A Landau-level droplet of seven spin-polarized fermions at L = 70 with V₁, V₃ and V₅ repulsion: bounds from smaller clusters

Seven spin-polarized fermions in the plane are restricted to one Landau level, with orbitals of angular momentum 0, 1, 2, … and total angular momentum L = 70, which leaves 16,475 states. A pair of relative angular momentum m (odd) has the energy V_m = 1 at m = 1, 0.5 at m = 3, 0.25 at m = 5 and 0 beyond. Bound the least interaction energy E.

Bounds are rounded outwards (lower ones down, upper ones up), the certificate's constant down, and the first term of each S(x) up. Gaps come from the printed numbers.

The energy is Σ V_m n_m, where n_m ≥ 0 is the mean number of pairs with that m, so conditions on the n_m bound it from below. The m of the 21 pairs sum to 7/2 times the part of L that isn't in the centre of mass, so Σ m n_m ≤ 7·70/2 = 245, a mean m ≤ 35/3. That allows n₇ = 21, so it gives only E ≥ 0.

The guiding-centre structure factor at wave number √x is a mean square. Averaged over directions, that says S(x) = 3.5 exp(x/2) + Σ n_m L_m(x) ≥ 0, with Laguerre's L_m. With the first term rounded up, that optimum has S(0.5) ≈ 4.5 + 21·(−0.518) ≈ −6.4. Imposing it at 19 points up to x = 5 gives 0.87, at n₃ ≈ 1.75, n₇ ≈ 12.69 and n₂₃ ≈ 6.56 (rounded afterwards). The rounded certificate is V_m ≥ 0.575 − 0.03245 m + 0.7601 L_m(0.4) for m = 1, 3, …, 69, so E ≥ 21·0.575 − 0.03245·245 − 0.7601·4.28 ≥ 0.87.

Clusters give another bound. Let e_k(M) be the least energy of k particles with angular momentum M. Any k of the seven have the same energy per pair as the whole, and a mean internal M ≤ 70(k − 1)/6, so the lower convex hull of e_k over all M ≤ 70 bounds that energy. Only M near the mean are listed, but the hull also takes in the others, bounded by diagonalization or by the hull for k − 1.
k = 3, mean M ≤ 70/3: the bound on e₃(21) is already 0, so there is no gain.
k = 4, mean M ≤ 35: for M = 30 to 40, e₄ ≥ 0.258, 0.258, 0.258, 0.258, 0.1046, 0.1046, 0.1018, 0.1018, 0.0279, 0.0279, 0.0242. The hull rests on M = 34 and 38, so E ≥ (21/6)·[(3/4)·0.1046 + (1/4)·0.0279] ≥ 0.29.

From above, the best single configuration, in the orbitals 0, 9, 10, 11, 12, 13, 15, has n₁, n₃, …, n₁₅ ≈ 1.40, 2.23, 3.45, 2.91, 1.63, 1.07, 0.98, 1.00 and, from all its unrounded n_m, E ≤ 3.38. Diagonalization gives 0.26, 2.36, 3.91, 3.69, 1.65, 0.84, 0.88, 1.13 and E ≤ 2.42, with one unit of L in the centre of mass.
bound | largest matrix | E ≥ | gap/2.42 | time
pairs | 1 | 0.00 | 100% | –
pairs and S(x) | 1 | 0.87 | 64% | 0.2 s
k = 3 | 65 | 0.00 | 100% | 20 ms
k = 4 | 478 | 0.29 | 88% | 0.2 s

For L = 67 to 72, the best of these methods, rerun at each L, put E in [1.21, 2.75], [1.10, 2.59], [0.98, 2.42], [0.87, 2.42], [0.75, 2.36], [0.65, 2.28].